Bound states of a waveguide junction with three leads

· · · · A · · ·
· ← B · C · · ·
· · D E F G H →
· · I · J · K ·
L M N · · · · ·
↓ · · · · · · ·

The lettered columns are 3, 4, 3, 5, 5, 3 and 4 wide, and the rows, from the top, 3, 3, 5, 5 and 4 high. Each arrow continues its row or column to infinity. With hard walls, bound the eigenvalues λₙ of −∇² below the continuum.

Bounds are rounded outwards (lower ones down, upper ones up). Gaps and binding energies come from the printed numbers.

The leads are 3 and 5 wide, so the continuum's edge is π²/25 = 0.3947842. Hersch's method gives each shared border its own number p, and adds p∫ψ² over that border to the energy on one side and −p∫ψ² on the other, which changes nothing in total. Each piece then separates into intervals with these Robin coefficients at their ends (∞ at walls), and λ₁ is at least the lowest piece's level. The table gives each interval's two coefficients and its ground state, with rounded constants and coordinates measured within the piece, and adds up the exact levels, each rounded down.

piece | x ends: ground state | y ends: ground state | level ≥
A | (∞, ∞): sin(πx/5) | (−0.48, ∞): sinh(0.400(3−y)) | 0.394 − 0.161 = 0.233
B | (0.93, ∞): sin(0.809(3−x)) | (−0.67, ∞): sinh(0.642(3−y)) | 0.653 − 0.413 = 0.240
C | (∞, ∞): sin(πx/5) | (−0.4, 0.48): sinh(0.392(3−y) + 1.1) | 0.394 − 0.155 = 0.239
D | (∞, −0.28): sin(0.227x) | (0.92, 0.67): sin(0.428y + 0.44) | 0.051 + 0.182 = 0.233
E | (0.28, −0.39): cosh(0.393x + 0.89) | (∞, ∞): sin(πy/5) | −0.155 + 0.394 = 0.239
F | (0.39, 0.37): cos(0.338x − 0.86) | (0.41, 0.4): cos(0.346y − 0.87) | 0.114 + 0.119 = 0.233
G | (−0.37, 0.17): cosh(0.398(3−x) + 0.46) | (∞, ∞): sin(πy/5) | −0.159 + 0.394 = 0.235
H | (−0.17, 0.4): sinh(0.0897(4−x) + 0.23) | (0.62, ∞): sin(0.494(5−y)) | −0.009 + 0.243 = 0.234
I | (∞, ∞): sin(πx/3) | (0.58, −0.92): cosh(0.920y + 0.74) | 1.096 − 0.847 = 0.249
J | (∞, ∞): sin(πx/5) | (∞, −0.41): sinh(0.394y) | 0.394 − 0.156 = 0.238
K | (∞, ∞): sin(πx/4) | (∞, −0.62): sinh(0.617y) | 0.616 − 0.382 = 0.234
L | (∞, −0.48): sinh(0.400x) | (0.93, ∞): sin(0.636(4−y)) | −0.161 + 0.403 = 0.242
M | (0.48, −0.61): cosh(0.611x + 1.1) | (∞, ∞): sin(πy/4) | −0.374 + 0.616 = 0.242
N | (0.61, ∞): sin(0.751(3−x)) | (∞, −0.58): sinh(0.568y) | 0.563 − 0.323 = 0.240

The leads at B and L, with p = −0.93, have π²/9 − 0.93² ≥ 0.231 and the lead at H, with p = −0.4, has π²/25 − 0.4² ≥ 0.234. So λ₁ ≥ 0.231.

Cutting off a lead 1.5 widths down with a Robin wall of coefficient κ leaves a tail that costs at least its threshold minus κ². So λₙ is at least the smaller of that and the cut region's n-th level, which finite elements bound by Lehmann–Goerisch. The same functions, with tails that decay at the rate κ, give upper bounds. Binding is the edge minus the upper bound.

n | widest lead's κ | lower | upper | binding/edge | gap/binding
1 | 0.3659 | 0.260813 | 0.260820 | 33.9% | 0.0052%
2 | 0.1637 | 0.367965 | 0.367974 | 6.79% | 0.034%

Neumann cuts at the arrows' tails (Robin ones in narrower leads) leave level 3 at or above 0.4700, so exactly two levels lie below the edge. The maps give the trial probabilities in percent (uncertified), with the sign of ψ, or ± where both signs matter.

n = 1, with under 1% in the leads:
 ·  ·  ·  ·  1  ·  ·
 ·  · <1  ·  7  ·  ·
 ·  · <1  8 67  8  2
 ·  · <1  ·  7  · <1
<1 <1 <1  ·  ·  ·  ·

n = 2, with 31% in the leads:
  ·   ·   ·   ·  <1   ·   ·
  ·   ·  <1   ·  −1   ·   ·
  ·   ·  <1  −2  −3  +8 +50
  ·   ·  <1   ·  <1   ·  +5
 <1  <1  <1   ·   ·   ·   ·